Bottom of the lowest band, from local energies, in an oblique lattice with plane group p1

A particle in the infinite continuum has H = −∇² + V, where

V = −1.5 C₁ − C₂ − 0.5 C₃
C₁ = sin x
C₂ = sin y
C₃ = sin(x − y)

The coordinates are the phases bᵢ·r of the cell's reciprocal basis, so ∇² = ∂x² + 0.5∂x∂y + 2∂y², with energies in units of ħ²b₁²/2m. Reciprocal vectors G = (h, j) have integer entries, and |G|² = h² + 0.5hj + 2j². Bound the least energy E₀, which is measured from V's mean.

Bounds are rounded outwards (lower ones down, upper ones up). Percentages come from the printed numbers.

Term by term V ≥ −(1.5×1 + 1×1 + 0.5×1) = −3, and subdividing the cell proves V ≥ v = −2.68. To improve on E₀ ≥ −2.68, write H = (∇ + ∇S)†·(∇ + ∇S) + ε, with S real and periodic. Here ε = V + ∇²S − |∇S|² is the local energy of exp(−S). The first term is nonnegative and annihilates exp(−S), so min ε ≤ E₀ ≤ max ε (Barta).

Build S from C₁, C₂ and C₃. Each symmetrized wave C below has −∇²C = tC, so its coefficient in ∇Cᵢ·∇Cⱼ is that in CᵢCⱼ times (tᵢ + tⱼ − t)/2.

wave | t | size at most
C₁ | 1 | 1
C₂ | 2 | 1
C₃ | 2.5 | 1
C₄ = cos x | 1 | 1
C₅ = cos y | 2 | 1
C₆ = cos(x − y) | 2.5 | 1
C₇ = cos(x + y) | 3.5 | 1
C₈ = cos 2x | 4 | 1
C₉ = cos(2x − y) | 5 | 1
C₁₀ = cos(x − 2y) | 8 | 1
C₁₁ = cos 2y | 8 | 1
C₁₂ = cos(2x − 2y) | 10 | 1

C₁² = 1/2 − (1/2) C₈, so |∇C₁|² = 1/2 + (1/2) C₈
C₁C₂ = (1/2) C₆ − (1/2) C₇, so ∇C₁·∇C₂ = (1/8) C₆ + (1/8) C₇
C₁C₃ = (1/2) C₅ − (1/2) C₉, so ∇C₁·∇C₃ = (3/8) C₅ + (3/8) C₉
C₂² = 1/2 − (1/2) C₁₁, so |∇C₂|² = 1 + C₁₁
C₂C₃ = −(1/2) C₄ + (1/2) C₁₀, so ∇C₂·∇C₃ = −(7/8) C₄ − (7/8) C₁₀
C₃² = 1/2 − (1/2) C₁₂, so |∇C₃|² = 5/4 + (5/4) C₁₂

For S = s₁C₁ + s₂C₂ + s₃C₃, ε has mean −0.5 s₁² − s₂² − 1.25 s₃², and its terms include C₁ times −1.5 − s₁, C₂ times −1 − 2 s₂ and C₃ times −0.5 − 2.5 s₃.

The coefficients −1.5, −0.5 and −0.2 would make ∇²S cancel V. Tuned for a term-by-term estimate, S = −0.28 C₁ − 0.29 C₂ − 0.2 C₃ gives
ε = −0.1733 − 1.22 C₁ − 0.42 C₂ + 0.1015 C₄ − 0.042 C₅ − 0.0203 C₆ − 0.0203 C₇ − 0.0392 C₈ − 0.042 C₉ + 0.1015 C₁₀ − 0.0841 C₁₁ − 0.05 C₁₂.
The waves add up to at most 2.1409 in size, so E₀ ≥ −2.315.

Tuned for the true minimum, S = −0.69 C₁ − 0.32 C₂ − 0.15 C₃ gives
ε = −0.368575 − 0.81 C₁ − 0.36 C₂ − 0.125 C₃ + 0.084 C₄ − 0.077625 C₅ − 0.0552 C₆ − 0.0552 C₇ − 0.23805 C₈ − 0.077625 C₉ + 0.084 C₁₀ − 0.1024 C₁₁ − 0.028125 C₁₂.
At (π/2, π/2), ε ≈ −1.226, and subdivision proves −1.289 ≤ ε ≤ 1.20 everywhere.

Since min ε is concave in S, it can be maximized numerically, and then proved by subdivision. The listed waves join S in order of their terms' sizes in the last ε above. The shortfall is measured from the upper end of −0.9914 ≤ E₀ ≤ −0.9913, which Ritz's method and a Schur complement give in 433 fully symmetric functions (the ground state is positive, so it has that symmetry).

waves in S | rounded coefficients of C₁, C₂, C₃ | E₀ ≥ | relative shortfall | time
C₁, C₂ and C₃ | −0.69, −0.32, −0.15 | −1.289 | 30% | 31 ms
+ C₈, C₁₁ | −0.91, −0.40, −0.13 | −1.154 | 16% | 29 ms
+ C₄, C₅, C₁₀ | −0.90, −0.43, −0.15 | −1.130 | 14% | 50 ms
+ C₆, C₇, C₉, C₁₂ | −0.90, −0.41, −0.18 | −1.068 | 7.7% | 57 ms
+ 12 more from the previous row's ε | −0.99, −0.43, −0.19 | −1.028 | 3.7% | 0.1 s
+ 24 more from the previous row's ε | −1.1, −0.44, −0.20 | −1.007 | 1.6% | 0.4 s

Add one wave to C₁, C₂ and C₃ and optimize again, for six of the nine others. C₄ with a rounded coefficient of 0.011 gives E₀ ≥ −1.278 (removing 3.7% of the shortfall), C₈ with −0.049 gives −1.210 (27%), C₁₀ with 0.0026 gives −1.277 (4.0%) and C₁₁ with −0.018 gives −1.229 (20%). C₅ and C₉ each remove little or nothing.

Second-order perturbation theory gives −1.5²×(1/2)/1 − 1²×(1/2)/2 − 0.5²×(1/2)/2.5 ≈ −1.425, which is provably too low, by about 44% of |E₀|.